Free energy of the lattice gas with at most three particles to a bond on the square lattice with two types of bond

The infinite square lattice has a site at each integer (x,y). Sites that differ by (1,0) share a bond of type 1, and those that differ by (0,1) share a bond of type 2. Each site holds n = 0 to 3 particles, and cᵢⱼ is 1 if nᵢ + nⱼ > 3 and otherwise 0. The Boltzmann weight has a factor (1 − cᵢⱼ) for each bond of type 1, 8^cᵢⱼ for each bond of type 2 and (1/2)^nᵢ for each site. Bound κ = lim Z^(1/N), where Z sums these weights on a rectangle of N sites with free boundaries. The free energy per site is −kT ln κ.

Bounds are rounded outwards (lower ones down, upper ones up), and the gaps between them come from the printed numbers.

Let λₙ and μₙ be the growth factors of Z per row on an open strip and on a cylinder, with rows of n sites along y. Building Z column by column instead uses a matrix S that is symmetric, because the weights are mirror symmetric. Rayleigh's principle for S, with half of a strip as trial vector, gives κ^(n−m) ≥ λₙ/λₘ for odd m < n, and tr Sⁿ gives κⁿ ≤ μₙ for even n (Calkin–Wilf).

Each growth factor is the top eigenvalue of a transfer matrix T. Rows equivalent under spatial symmetry form one class. Entry (i, j) sums the weights of all rows of class j that can follow one of class i. Rows that are forbidden, or that nothing can follow, are left out.

Strip of 1, on 0, 1, 2, 3: 8T = [8 4 2 1; 8 4 2 0; 8 4 0 0; 8 0 0 0] maps (51, 49, 43, 29) to (719, 690, 604, 408), so 604/43 ≤ 8λ₁ ≤ 719/51. Numerically, λ₁ ≈ 1.7609.
Strip of 2, on 00, 01, 02, 03, 11, 12, 13, 22, 23, 33: 8T = [8 8 4 2 2 2 8 4 4 1; 8 8 4 1 2 2 4 4 2 0; 8 8 2 1 2 1 4 0 0 0; 8 4 2 1 0 0 0 0 0 0; 8 8 4 0 2 2 0 4 0 0; 8 8 2 0 2 1 0 0 0 0; 8 4 2 0 0 0 0 0 0 0; 8 8 0 0 2 0 0 0 0 0; 8 4 0 0 0 0 0 0 0 0; 8 0 0 0 0 0 0 0 0 0] maps (48, 43, 34, 22, 38, 31, 21, 27, 19, 13) to (1411, 1254, 1009, 646, 1110, 903, 624, 804, 556, 384), so 903/31 ≤ 8λ₂ ≤ 804/27. Numerically, λ₂ ≈ 3.6718.
Cylinder of 2, joined both ways round, on 00, 01, 02, 03, 11, 12, 13, 22, 23, 33: 8T = [8 8 4 2 2 2 64 32 32 8; 8 8 4 1 2 2 32 32 16 0; 8 8 2 1 2 1 32 0 0 0; 8 4 2 1 0 0 0 0 0 0; 8 8 4 0 2 2 0 32 0 0; 8 8 2 0 2 1 0 0 0 0; 8 4 2 0 0 0 0 0 0 0; 8 8 0 0 2 0 0 0 0 0; 8 4 0 0 0 0 0 0 0 0; 8 0 0 0 0 0 0 0 0 0] maps (51, 38, 24, 12, 27, 16, 12, 15, 11, 8) to (2582, 1946, 1226, 620, 1374, 830, 608, 766, 560, 408), so 2582/51 ≤ 8μ₂ ≤ 830/16. Numerically, μ₂ ≈ 6.3587.

Each eigenvalue lies between a Rayleigh quotient and the largest ratio (Tv)ᵢ/vᵢ of a positive vector (Collatz–Wielandt), and what follows uses those enclosures unrounded, or the exact values. The table takes the best m, and gives the least gap so far in ln κ over the estimated entropy, Δ ≈ 0.86 per site. The time at n = 5 includes finding μ₅.
n | m | κ ≥ | κ ≤ | gap/Δ | time
2 | 1 | 2.0851 | 2.5217 | 22% | <0.01 s
3 | 1 | 2.1726 | – | 17% | <0.01 s
4 | 3 | 2.2591 | 2.3041 | 2.3% | <0.01 s
5 | 3 | 2.2670 | – | 1.9% | 0.02 s
6 | 5 | 2.2726 | 2.2819 | 0.47% | 0.07 s
7 | 5 | 2.2735 | – | 0.43% | 0.1 s
8 | 7 | 2.2742 | 2.2771 | 0.15% | 2 s
9 | 7 | 2.2743 | – | 0.14% | 2 s

The trial vector may also weight the states 0, 1, 2, 3 along each side of the strip: (3, 4, 8, 15) lifts √(λ₃/λ₁) from 2.1726 to 2.2695, and (2, 3, 5, 10) lifts √(λ₅/λ₃) from 2.2670 to 2.2741. Strips and cylinders with rows along x give 2.246 ≤ κ ≤ 2.286 up to n = 6.

Altogether 2.2743 ≤ κ ≤ 2.2771, so 0.8216 ≤ ln κ ≤ 0.8230. With all weights raised to the powers 1 ∓ 0.1, μ₈ gives κ ≤ 2.2924 and κ ≤ 2.2717. As ln κ is convex in that power, chords to κ ≥ 2.2743 bound its slope, the mean log weight per site: −0.080 ≤ ⟨ln w⟩ ≤ −0.011. So the entropy has 0.832 ≤ ln κ − ⟨ln w⟩ ≤ 0.903.